A moment bootstrap for the ionic Hubbard model on the martini lattice at n = 1

Spin-½ electrons move on an infinite two-dimensional lattice with sites A, B, C and D in each cell. Each cell's bonds, with the far end's cell offset in brackets, are of two types:
  α (spokes): A–B, C–A(1,0), D–A(0,1)
  β (triangles): B–C, B–D, C–D
Each site has three bonds.

  H = −Σ_bonds t T_ij + Σ_sites [U d_i + ε n_i],

with T_ij = Σ_σ (c†_iσ c_jσ + h.c.), n_i = n_i↑ + n_i↓ and d_i = n_i↑ n_i↓. Here t = 1 and U = 8; ε = 2 on A; ε = −2 on B, C and D. There is n = 1 electron per site, and e is the ground-state energy per site. Which families of operators raise the lower bound on e most?

Bounds on e are rounded outwards (lower ones down, upper ones up). Gaps and percentages come from the rounded bounds.

For any operators O_a, the matrix ⟨O_a† O_b⟩ is positive semidefinite. The expectation values (moments) of a ground state averaged over the symmetries of H obey this. So the least energy of all symmetric moments that do, and that have the given density, is a lower bound, which a sum of squares certifies. Sites are named by position, so B10 is site B of cell (1,0). The equations of motion
  [c↑(A11), H] = −[c↑(C01) + c↑(D10) + c↑(B11)] + 2 c↑(A11) + 8 n↓(A11) c↑(A11),
  [c↑(B00), H] = −[c↑(A00) + c↑(C00) + c↑(D00)] − 2 c↑(B00) + 8 n↓(B00) c↑(B00)
suggest which O to try.

Positive density matrices on single bonds, kept throughout, give e ≥ −2.6056. At that optimum the amplitudes g = ⟨c†_i↑ c_j↑⟩ around site A have Σg² = 3 × 0.416² ≈ 0.519, above Pauli's limit ⟨n↑⟩(1 − ⟨n↑⟩) = 0.500 × 0.500 ≈ 0.250. Operators are taken from windows: those of radius 0 to 2, counted in bonds, around the sites A00 B00 hold 2, 6 and 12 sites. Taking as O every c_i and c†_i in the largest window gives −2.2261. That optimum has Σg² = 3 × 0.248² ≈ 0.185. The site is empty, spin up, spin down or doubly occupied with probabilities 0.033, 0.467, 0.467 and 0.033, for which Cauchy–Schwarz allows 0.467(√0.033 + √0.033)² ≈ 0.062, so no state has these moments. Adding b_iσ = (2n_i,−σ − 1)c_iσ gives −1.6617. With windows of radius 0, 1 and 2 this bound is −2.6056, −1.6928 and −1.6617.

Upper bounds come from trial states. Uncorrelated sites, filled at random so as to minimize just the on-site terms, have energy −1. A Hartree–Fock state in a tripled cell (local spins up to 0.45, hardly any net spin) gives e ≤ −1.3662. Separate strips holding 17/18 of the bonds, in matrix-product states of bond dimension 120, give e ≤ −1.4175. A gap is the distance from a lower bound to −1.4175, relative to the energy −1 + 1.4175 = 0.4175 gained over the uncorrelated sites.

Each round now tries every remaining family and keeps the best. One-site operators fill the window of radius 2, and the others that of radius 1, which has 6 bonds. Here a pair i, j is a bond; a triple i, j, k is any three connected sites; l is two bonds from i; ñ_i = n_i − 1; S is the spin. Adjoints and all spin components are included. The 4-site ρ is the density matrix of the sites A00 B00 C00 D00. A ground state also has ⟨[H, O]⟩ = 0, which is tried for number-conserving O of low degree whose equation needs no new moments. Trials above a size limit were skipped. Each entry is the rise of the rounded lower bound, in percent of the distance 0.2442 from −1.6617 to the upper bound, and 0 stands for anything under 0.05.
family | new moments at first | round 1 | round 2 | round 3 | round 4 | round 5 | round 6
{n_i, n_i², S_i, c†_i c_j} | 139 | 2.4 | 0.8 | 0.1 | 0.1 | 0 | 0.1
{c_i c_i, c_i c_j} | 45 | 1.0 | 0 | 0 | 0 | 0 | 0
ñ_i c_j | 96 | 6.6 | 3.6 | 0.8 | 0.7 | 0.6 | not tried
S_i c_j | 110 | 41.4 | kept | kept | kept | kept | kept
c†_i c_j c_j | 96 | 2.5 | 1.7 | 0.6 | 0.5 | 0.6 | not tried
ñ_i ñ_j | 9 | 0 | 0 | 0 | 0 | 0 | 0
S_i b_j | 110 | 24.2 | 10.8 | kept | kept | kept | kept
c†_i c_j c_k | 402 | 7.0 | 5.9 | 3.7 | 1.8 | 1.2 | kept
ñ_i c_l | 89 | 0.2 | 0 | 0 | 0.5 | 0.3 | not tried
S_i c_l | 101 | 5.8 | 3.7 | 3.8 | 3.1 | kept | kept
S_i S_l | 15 | 0 | 0 | 0 | 0 | 0 | 0
4-site ρ | 464 | 26.9 | 7.9 | 6.8 | kept | kept | kept
⟨[H, O]⟩ = 0 | 0 | 2.8 | 0.1 | 0.2 | 0.5 | 0.5 | 0.8
Once 4-site ρ is in, the gain from ñ_i c_l grows from 0% to 0.5%. Most of what 4-site ρ offered in round 1 is also supplied by S_i c_j.

In the ladder each row adds to those above it. The last columns are some uncertified means at one optimum. Sums and limits use their unrounded values.
added | moments | largest matrix | seconds for this solve alone | lower bound | gap | d_i on B, C and D | T_ij on α | T_ij on β | S_i·S_j on α | S_i·S_j on β | Σg² | its Cauchy–Schwarz limit
bonds only | 22 | 4 | <0.1 | −2.6056 | 285% | 0.111 | 1.664 | 1.664 | −0.583 | −0.583 | 0.519 | 0.173
c_i | 35 | 12 | <0.1 | −2.2261 | 194% | 0.033 | 0.994 | 0.994 | −0.700 | −0.700 | 0.185 | 0.062
b_i | 70 | 24 | <0.1 | −1.6617 | 58% | 0.085 | 0.795 | 0.636 | −0.514 | −0.585 | 0.119 | 0.131
S_i c_j | 180 | 36 | 0.1 | −1.5605 | 34% | 0.090 | 0.760 | 0.547 | −0.291 | −0.243 | 0.108 | 0.132
S_i b_j | 338 | 48 | 0.2 | −1.5341 | 28% | 0.091 | 0.759 | 0.541 | −0.295 | −0.228 | 0.108 | 0.140
4-site ρ | 755 | 48 | 2 | −1.5176 | 24% | 0.090 | 0.763 | 0.513 | −0.301 | −0.180 | 0.109 | 0.140
S_i c_l | 896 | 58 | 2 | −1.5101 | 22% | 0.090 | 0.751 | 0.511 | −0.286 | −0.179 | 0.106 | 0.140
c†_i c_j c_k | 1472 | 94 | 5 | −1.5071 | 21% | 0.089 | 0.745 | 0.509 | −0.288 | −0.181 | 0.104 | 0.139
⟨[H, O]⟩ = 0 | 1472 | 94 | 5 | −1.5051 | 21% | 0.091 | 0.755 | 0.508 | −0.286 | −0.184 | 0.107 | 0.139
all the others at once | 2175 | 128 | 10 | −1.5012 | 20% | 0.089 | 0.745 | 0.503 | −0.289 | −0.186 | 0.104 | 0.137
A spin with three neighbours has Σ_j S_i·S_j ≥ −1.25. In the row 'b_i', site A holds a spin with probability 0.804, which allows −1.005, yet the sum is −1.540. The later rows respect this to 0.01 at that site.

From the bound −1.5051 after round 6, leaving out c_i costs 0.0382; b_i costs 0.0324; S_i c_j costs 0.0302; S_i b_j costs 0.0189; 4-site ρ costs 0.0094; S_i c_l costs 0.0052; c†_i c_j c_k costs 0.0038; ⟨[H, O]⟩ = 0 costs 0.0020.

The gap 0.0837 of the best bound splits among the terms of H by the difference of their uncertified means:
term | coefficient per site | mean in the bound | in the best trial state | part of the gap
d_i on A | 2 | 0.02635 | 0.01916 | −0.0144
n_i on A | 0.5 | 0.84518 | 0.88057 | 0.0177
d_i on B, C and D | 6 | 0.08949 | 0.07045 | −0.1142
n_i on B, C and D | −1.5 | 1.05161 | 1.03981 | 0.0177
T_ij on α bonds | −0.75 | 0.74525 | 0.58949 | 0.1168
T_ij on β bonds | −0.75 | 0.50276 | 0.42272 | 0.0600
These approximate parts add up to 0.0836.

Result: −1.5012 ≤ e ≤ −1.4175, a gap of 20%. The best mean-field energy found, −1.3662, is too high by 0.0513 to 0.1350.